An exciton in a polarizable monolayer in a magnetic field

The Rytova–Keldysh attraction with screening length r₀ = 5 is v = ∫₀^∞ e^(−t) dt/√(r² + 25t²). In excitonic units the relative motion in the continuum plane has H = −½∇² + V, with V = −v + 0.005r² for equal masses and zero pseudomomentum in a field B = 0.2. Enclose E, the lowest level with angular momentum m = 1.

Bounds are rounded outwards (lower ones down, upper ones up), and coefficients so as to lower each tangent and raise the parabola. Gaps and percentages come from the printed numbers.

On radial functions, with measure r dr, H = −½(d²/dr² + (1/r)d/dr) + 0.5/r² + V. Near 0, v ≈ 0.2 ln(5.615/r) + 0.04r, and far out v ≈ 1/r − 25/r³. Since V ≥ −1/r, the Coulomb level with no nodes, n = 3/2, gives E ≥ −1²/(2·1.5²) = −2/9. V is convex in 1/r, so it lies above its tangent at r = 3.2, 0.0786 − 0.7399/r. Hence E ≥ 0.0786 − 0.7399²/(2·1.5²) ≥ −0.0431. V is concave in r², so it lies below the parabola −0.239 + 0.008936r² that touches at r = 3.9. Its frequency is ω = √0.017872, so E ≤ −0.239 + 2ω ≤ 0.0284.

The positive function ψ = r (r + 25)^(77.5) exp(−3.22r) has
  Hψ/ψ = V − 5.1842 + 0.18/r + 254.2/(r + 25) − 2964.375/(r + 25)².
Interval arithmetic shows that this exceeds 0.004 everywhere, so by Barta's theorem E does too.
Some values, each from the unrounded v:
r | r·v | V | tangent | parabola | Hψ/ψ
0.1 | 0.0809 | −0.809 | −7.32 | −0.239 | 1.23
0.4 | 0.217 | −0.542 | −1.77 | −0.238 | 0.137
0.9 | 0.358 | −0.393 | −0.744 | −0.232 | 0.0180
2 | 0.538 | −0.249 | −0.291 | −0.203 | 0.00528
3 | 0.637 | −0.167 | −0.168 | −0.159 | 0.00609
4 | 0.705 | −0.0962 | −0.106 | −0.0960 | 0.00532
5 | 0.755 | −0.0259 | −0.0694 | −0.0156 | 0.00546
9 | 0.865 | 0.309 | −0.00361 | 0.485 | 0.0568
20 | 0.955 | 1.95 | 0.0416 | 3.34 | 0.962

Temple's E ≥ ⟨H⟩ − variance/(ρ − ⟨H⟩) needs a floor ρ under all but one level of m = 1. The tangent at r = 4.5, with n = 5/2, gives 0.2541 − 1.42²/(2·2.5²) ≥ 0.0927. Counting nodes in a staircase below V gives ρ = 0.231. The trial φ = r (1 + 0.73r)exp(−0.73r) has Hφ = r (1.0658 − 0.1945085r)exp(−0.73r) + Vφ, so ⟨H⟩ ≈ 0.13323 − 0.20366 + 0.08210 = 0.01167, the first term being kinetic, with variance 0.00244. Subtracting 0.00244/0.219 gives E ≥ 0.000.

Lehmann's and Ritz's bounds from r (1 + αr)exp(−αr), with a geometric sequence of α chosen afresh in each row. The moments (uncertified) are Ritz's, and the variance is that of the mixture with the highest Temple bound. Gaps are relative to the last ⟨v⟩.
functions | first α | ratio | ⟨r⟩ | ⟨v⟩ | variance | lower | upper | gap/⟨v⟩ | seconds, given the α
1 | 0.73 | – | 3.70 | 0.204 | 0.0024 | 0.000 | 0.012 | 0.059 | 0.007
2 | 0.88 | 1.2 | 3.61 | 0.204 | 7.2e-4 | 0.0048 | 0.0079 | 0.015 | 0.009
3 | 1 | 1.2 | 3.58 | 0.204 | 2.8e-4 | 0.00613 | 0.00703 | 0.0044 | 0.01
5 | 0.6 | 1.2 | 3.58 | 0.204 | 4.9e-5 | 0.00665 | 0.00680 | 7.4e-4 | 0.01
8 | 0.7 | 1.2 | 3.58 | 0.204 | 2.0e-6 | 0.0067639 | 0.0067692 | 2.6e-5 | 0.02
12 | 0.6 | 1.2 | 3.58 | 0.204 | 4.3e-8 | 0.00676855 | 0.00676874 | 9.3e-7 | 0.03

So 0.00676855 ≤ E ≤ 0.00676874. Half of the variance comes from r < 5.0 with one function, and from r < 7.0 with 12. Relative to ⟨v⟩, the earlier lower bounds fall short of the best upper one by 112% (Coulomb), 24% (tangent) and 1.4% (Barta).

Varying B:
B | tangent | parabola | lower | upper
0.07 | −0.0963 | −0.0562 | −0.07710 | −0.07709
0.14 | −0.0707 | −0.0142 | −0.03556 | −0.03554
0.2 | −0.0431 | 0.0284 | 0.00676 | 0.00677
0.28 | −0.0024 | 0.0905 | 0.06829 | 0.06832
0.56 | 0.1654 | 0.3282 | 0.30529 | 0.30530